H₅⁴⁺ as an irregular planar cluster: a lower bound from the local energy of a combination of Slater functions

An electron moves around these fixed nuclei, with positions (x, y, z) in bohr:
  1: charge 1 at (−1.5, −0.9, 0)
  2: charge 1 at (0.4, −2, 0)
  3: charge 1 at (0.3, 0.6, 0)
  4: charge 1 at (−1.7, 1.5, 0)
  5: charge 1 at (2.4, 0.8, 0)
E is the ground-state energy. In atomic units, without the constant repulsion between the nuclei, H = −∇²/2 + V, where V is the sum over the nuclei of −(charge)/(distance from the nucleus). Write Δ for ∇².
A variational calculation with many Gaussians gives E ≈ −2.3189 (computed). The task is to prove a lower bound without a basis set.

Terms that are alike share a coefficient, and are written as sums:
  Σ is over all the nuclei
  Σ_A is over nucleus 1
  Σ_D is over nucleus 4
  Σ_L is over the pair (1, 2), 2.2 apart
  Σ_M is over the pair (3, 4), 2.2 apart
  Σ_N is over the pair (1, 3), 2.3 apart
  Σ_O is over the pair (1, 4), 2.4 apart
  Σ_T is over the triple (1, 3, 4)
Inside a sum, a, b and d are the electron's distances from the first, second and third nucleus. So |∇a| = 1 and Δa = 2/a, and c = ∇a·∇b is the cosine of the angle between the directions to the two nuclei. Also r² = x² + y² + z².

For a positive function P, which may have cusps but no kink across a surface, the local energy of φ = P is
  W = Hφ/φ = V − ΔP/(2P).
For any state ψ, integration by parts gives ⟨ψ|H − W|ψ⟩ = ∫|∇ψ − ψ∇φ/φ|²/2 ≥ 0, so E ≥ inf W (Barta's inequality). If P is a linear combination of fixed functions, W ≥ a given bound is one linear constraint on the coefficients for each point, so the best bound comes from linear programs, and needs no integrals. Only a few constraints are active. Adding a multiple of f to P changes W at the rate ((V − W)f − Δf/2)/P. The sum of these rates, weighted by the active constraints' Lagrange multipliers, is the rate at which the best bound starts to change, so it gives the coefficient's sign. The exception is an f that outgrows P far away, as a negative coefficient would then make P negative. Limits are for ε → 0⁺. Where W diverges, the constraint is that its leading coefficient is not negative, and the rates are those of that coefficient. The rates use the printed coefficients. Multipliers and optimized values are only computed. The multipliers add up to 1, apart from those where W diverges, and negligible ones are left out. “Proved” means that P > 0 and W ≥ the bound were verified for all configurations by interval arithmetic on boxes, with 1/r as a coordinate far away, and with each pole bounded through its coefficient. Proved bounds are rounded down, and the gaps and their percentages come from the bounds and E as printed.

Far away, W tends to −k²/2 if P falls off as exp(−kr), so the bound can only approach E if k ≤ √(−2E) ≈ 2.15. Start with equal orbitals on all the nuclei, P = Σ(exp(−1.9a)). At a nucleus, W has a pole with coefficient 1.9/P minus the charge. For one nucleus of each kind:
  nucleus 1: P ≈ 1.038, coefficient 0.830
  nucleus 2: P ≈ 1.024, coefficient 0.855
  nucleus 3: P ≈ 1.052, coefficient 0.806
  nucleus 4: P ≈ 1.027, coefficient 0.850
  nucleus 5: P ≈ 1.020, coefficient 0.863
No pole is negative, and E ≥ −3.35 is proved, which leaves a gap of 1.0 to the computed E. W is lowest at (−0.2, −0.6, 0), 1.3 from nuclei 1 and 3, which is constraint (1).

Each new term comes from a scan of simple ones, with exponents and constants sized from the variational calculation. Every candidate in turn is added, with all the coefficients roughly optimized, and is set aside if that fails or makes them very large. One of the rest is picked by how close its bound comes to the computed E, with a penalty for a long formula. The other candidates shown are sampled afterwards, favouring those that gain, but leaving out any that beat it or nearly tie. Pairs of the candidates shown are tried too, though some may be skipped. A pair is kept only if it looks clearly better than those tried that include the term picked and have no tiny coefficient. The search also tries dropping a term that it added earlier. These tries are reported only when they are adopted.

Round 1. About 210 candidates are tried for a term βf, including these:
  f = Σ_M(exp(−0.95a − 1.9b)), Δf = Σ_M((−1.9/a − 3.8/b + 0.9025(5 + 4c)) exp(−0.95a − 1.9b)).
  f = exp(−1.9√(5 + r²)), Δf = (3.61r²/(5 + r²) + 1.9r²/((5 + r²)√(5 + r²)) − 5.7/√(5 + r²)) exp(−1.9√(5 + r²)).
  f = Σ_N(exp(−0.95a − 1.9b)), Δf = Σ_N((−1.9/a − 3.8/b + 0.9025(5 + 4c)) exp(−0.95a − 1.9b)).
  f = Σ_D(a² exp(−1.9a)), Δf = Σ_D((6 − 11.4a + 3.61a²) exp(−1.9a)). It outgrows P far away, so β ≥ 0.
  f = Σ_N(ab exp(−0.95a − 0.95b)), Δf = Σ_N((2a/b + 2b/a − 1.9a(2 + c) − 1.9b(2 + c) + 2c + 1.805ab(1 + c)) exp(−0.95a − 0.95b)). It outgrows P far away, so β ≥ 0.
With all the coefficients optimized again:
  f | rate at (1) | best β | bound
  Σ_M(exp(−0.95a − 1.9b)) | −0.012 | no gain (meaning under about 1% of what is left to gain)
  exp(−1.9√(5 + r²)) | 0.079 | 59 | −2.74
  Σ_N(exp(−0.95a − 1.9b)) | 0.15 | 2.4 | −3.21
  Σ_D(a² exp(−1.9a)) | 0.085 | 1.7 | −3.25
  Σ_N(ab exp(−0.95a − 0.95b)) | 0.80 | 1.2 | −2.89
Keep exp(−1.9√(5 + r²)), so that P = Σ(exp(−1.9a)) + β exp(−1.9√(5 + r²)).
With β = 59, E ≥ −2.75 is proved, which leaves a gap of 0.43.
At the optimum, the active constraints are:
  (1) (−1.7, 0.5, 0), 1.0 from nucleus 4: multiplier 0.93
  (2) (0.2, 0.4, 0), 0.22 from nucleus 3: multiplier 0.07

Round 2. About 210 candidates are tried for a term γf, including these:
  f = Σ_O(ab exp(−0.95a − 0.95b)), Δf = Σ_O((2a/b + 2b/a − 1.9a(2 + c) − 1.9b(2 + c) + 2c + 1.805ab(1 + c)) exp(−0.95a − 0.95b)). It outgrows P far away, so γ ≥ 0.
  f = Σ_L((b² − a²) exp(−3b)), Δf = Σ_L((6a²/b − 18b − 9a² + 12ac + 9b²) exp(−3b)).
  f = z² exp(−1.9√(2 + r²))/(2 + r²), Δf = (2/(2 + r²) − 13.3z²/((2 + r²)√(2 + r²)) − 14z²/(2 + r²)² + 3.61r²z²/(2 + r²)² + 9.5r²z²/((2 + r²)²√(2 + r²)) + 8r²z²/(2 + r²)³) exp(−1.9√(2 + r²)).
  f = Σ_A(a² exp(−6a)), Δf = Σ_A((6 − 36a + 36a²) exp(−6a)).
With all the coefficients optimized again:
  f | rates at (1), (2) | weighted sum | best γ | bound
  Σ_O(ab exp(−0.95a − 0.95b)) | 0.23, −0.16 | 0.20 | 0.47 | −2.73
  Σ_L((b² − a²) exp(−3b)) | −0.0021, −0.00036 | −0.0020 | no gain
  z² exp(−1.9√(2 + r²))/(2 + r²) | −0.0052, −0.018 | −0.0061 | −12 | −2.68
  Σ_A(a² exp(−6a)) | −0.0056, −0.00011 | −0.0052 | −1.0 | −2.74
Keep z² exp(−1.9√(2 + r²))/(2 + r²), so that P = Σ(exp(−1.9a)) + β exp(−1.9√(5 + r²)) + γz² exp(−1.9√(2 + r²))/(2 + r²).
With γ = −12 and β = 64, E ≥ −2.69 is proved, which leaves a gap of 0.37.

Round 3. About 210 candidates are tried for a term δf, including these:
  f = Σ_N((a − b)² exp(−0.95a − 0.95b)), Δf = Σ_N((4(a − b)/a − 1.9(a − b)²/a − 4(a − b)/b − 1.9(a − b)²/b + 4(1 − c) + 1.805(1 + c)(a − b)²) exp(−0.95a − 0.95b)).
  f = Σ_N(exp(−1.9a − 0.95b)), Δf = Σ_N((−3.8/a − 1.9/b + 0.9025(5 + 4c)) exp(−1.9a − 0.95b)).
  f = Σ_T((a + b + d) exp(−0.64a − 0.64b − 0.64d)).
  f = y exp(−1.9√(5 + r²))/(5 + r²), Δf = (−9.5y/((5 + r²)√(5 + r²)) − 10y/(5 + r²)² + 3.61r²y/(5 + r²)² + 9.5r²y/((5 + r²)²√(5 + r²)) + 8r²y/(5 + r²)³) exp(−1.9√(5 + r²)).
  f = exp(−1.9√(2 + r²)), Δf = (3.61r²/(2 + r²) + 1.9r²/((2 + r²)√(2 + r²)) − 5.7/√(2 + r²)) exp(−1.9√(2 + r²)).
With all the coefficients optimized again:
  f | best δ | bound
  Σ_N((a − b)² exp(−0.95a − 0.95b)) | no gain
  Σ_N(exp(−1.9a − 0.95b)) | −0.43 | −2.67
  Σ_T((a + b + d) exp(−0.64a − 0.64b − 0.64d)) | 0.013 | −2.67
  y exp(−1.9√(5 + r²))/(5 + r²) | no gain
  exp(−1.9√(2 + r²)) | −8.0 | −2.64
Keep exp(−1.9√(2 + r²)), so that P = Σ(exp(−1.9a)) + β exp(−1.9√(5 + r²)) + γz² exp(−1.9√(2 + r²))/(2 + r²) + δ exp(−1.9√(2 + r²)).
With δ = −8, γ = −9 and β = 88, E ≥ −2.64 is proved, which leaves a gap of 0.32.

So far, P = Σ(exp(−1.9a)) + 88 exp(−1.9√(5 + r²)) − 9z² exp(−1.9√(2 + r²))/(2 + r²) − 8 exp(−1.9√(2 + r²))
gives E ≥ −2.64. The gap is 14% of the binding energy, −E.

The search went further, and tried other values of k. Those steps are left out, as each gained little or was not proved, but they did lead to a better bound. The best one proved is E ≥ −2.6, which leaves a gap of 0.28, and comes from
  P = Σ(exp(−1.7a)) + 36.7 exp(−1.7√(5 + r²)) − 3z² exp(−1.7√(2 + r²))/(2 + r²) − 3 exp(−1.7√(2 + r²)) − 20z² exp(−1.7√(5 + r²))/(5 + r²).